Zero-point energy of ¹¹B³²S⁺ from local energies

The ³Π state of ¹¹B³²S⁺, not rotating and with electron spin ignored, is modelled in cm⁻¹ on the whole line by

H = −13.92 d²/dx² + V, V = 16540y² + 4800y³ + 1400y⁴, y = 1 − e⁻ˣ < 1.

Here x = 2.6(r − 1.716) for a bond length r in Å, and the reduced mass 8.1894 u gives the kinetic coefficient K = 13.92. V was fitted to CCSD(T)/def2-TZVPP energies from 1.49 to 2.10 Å (rms error 4 cm⁻¹ about its unrounded minimum) and made to keep a single well outside that range; the rounded numbers define H.

Enclose the lowest eigenvalue E₀, and test the spectroscopic formulas for ¹¹B³²S⁺ against it. All claims are about this model, not about experiment.

Bounds, including any figure marked "at least", are rounded outwards (lower ones down, upper ones up). Slacks and percentages come from the printed numbers.

Expanding, V = 16540(x² − 0.7098x³ + 0.2327x⁴ + …). Perturbation theory then gives levels Y₀₀ + ωₑ(v + ½) − ωₑxₑ(v + ½)², with ωₑ = 2√(13.92·16540) = 959.6599, ωₑxₑ = 8.2913 and Dunham's constant Y₀₀ = −0.3196.

A Morse curve D(y − η)² has levels (2v + 1)√(KD)(1 − η) − K(v + ½)². With D = 12520 and η = −0.0065, V minus that curve is about −0.529 − 162.8y + 4020y² + 4800y³ + 1400y⁴, which is at least −2.14 (lowest at y = 0.020). So

E₀ ≥ √(13.92·12520)·1.0065 − 13.92/4 − 2.14 ≥ 414.5.

For A = d/dx + W(y), H = K A†A + U with U = V − KW² + K(1 − y)dW/dy, so E₀ ≥ min U. A linear W repeats the Morse comparison. A term wy² in W would cancel the 4800y³ at w ≈ 5.01, and keeps U bounded below for |w| < √(1400/13.92) = 10.0. Take

W = −0.3548 + 34.41y + 4.98y²,
U ≈ 477.235 − 0.4547y − 31.4y² + 29.29y³ + 1055y⁴.

U has minima 477.000 at y = −0.129 and 476.996 at y = 0.116, so E₀ ≥ 476.99. That removes 99% of the Morse bound's slack. It is still 0.46 under the best upper bound below, 477.449085. In an uncertified grid solution the discarded K⟨A†A⟩ accounts for 0.0013 cm⁻¹, and the rest is the mean of U above the bound.

From above, take φ = exp(−34.12x − 34.4e⁻ˣ). Integrating by parts, 68.8⟨yⁿ⁺¹⟩ = (0.56 − n)⟨yⁿ⟩ + n⟨yⁿ⁻¹⟩, so ⟨y⟩ = 0.008140, ⟨y²⟩ = 0.0144828, ⟨y³⟩ = −6.65×10⁻⁵ and ⟨y⁴⟩ = 0.000634. The kinetic energy is 13.92·34.12/2, and

E₀ ≤ ⟨H⟩ ≈ 237.475 + 239.546 − 0.319 + 0.887, at most 477.59.

The local energy Hφ/φ ≈ 477.76 − 210.7y + 67.63y² + 4800y³ + 1400y⁴ has variance σ² = 404.71. Also V ≥ 12700(y + 0.02)² − 21, which puts E₁ above 1234. Temple's inequality, E₀ ≥ ⟨H⟩ − σ²/(E₁ − ⟨H⟩), then lowers ⟨H⟩ by 404.71/(1234 − 477.59) ≈ 0.535, to E₀ ≥ 477.05.

Now multiply φ by a polynomial F(y). Any positive ψ gives Barta's bound E₀ ≥ min Hψ/ψ, which is the factorization with W = −ψ′/ψ; a linear program chooses F for it. Temple's bound uses the F of lowest energy (Ritz's). Each slack is the distance below 477.449085, relative to the anharmonic shift |E₀ − ωₑ/2| = 2.38.

degree ≤ | Barta | slack | Temple | slack | Ritz (upper) | time
0 | −18941.1 | 816000% | 477.05 | 17% | 477.59 | 300 ms
2 | −7274.0 | 326000% | 477.07 | 16% | 477.59 | 300 ms
4 | −913.9 | 58500% | 477.4462 | 0.12% | 477.44956 | 400 ms
6 | 476.84 | 26% | 477.449036 | 0.0021% | 477.449092 | 600 ms
8 | 477.438 | 0.47% | 477.449082 | 0.00013% | 477.449085 | 1.5 s

Barta's certificate for degree ≤ 6 is F = 1 + 0.0776y + 0.0388y² − 1.6655y³ − 1.374y⁴ + 0.424y⁵ + 2.247y⁶. Its local energy dips to 476.855 at y = −2.354, 476.851 at y = −0.409, 476.843 at y = −0.077 and 476.851 at y = 0.145, while φ has an rms width of 0.12 in y. Sturm's theorem shows that neither F nor (H − 476.84)(Fφ)/φ has a root with y ≤ 1.

Barta's bound passes Temple's for φ alone at degree 8. For ¹¹B³²S⁺ the best enclosure is 477.449082 ≤ E₀ ≤ 477.449085 cm⁻¹. Hence ωₑ/2 = 479.83 is too high by at least 2.3, ωₑ/2 − ωₑxₑ/4 = 477.757 is too high by at least 0.30 and ωₑ/2 − ωₑxₑ/4 + Y₀₀ = 477.4375 is too low by at least 0.011.

Gaps and ratios use the printed bounds unless stated. Intermediate decimals and uncertified values are each rounded from full precision, but the tested formulas use the printed constants. The final lower bound is the table's at degree 8, and the worked certificates are lower rungs.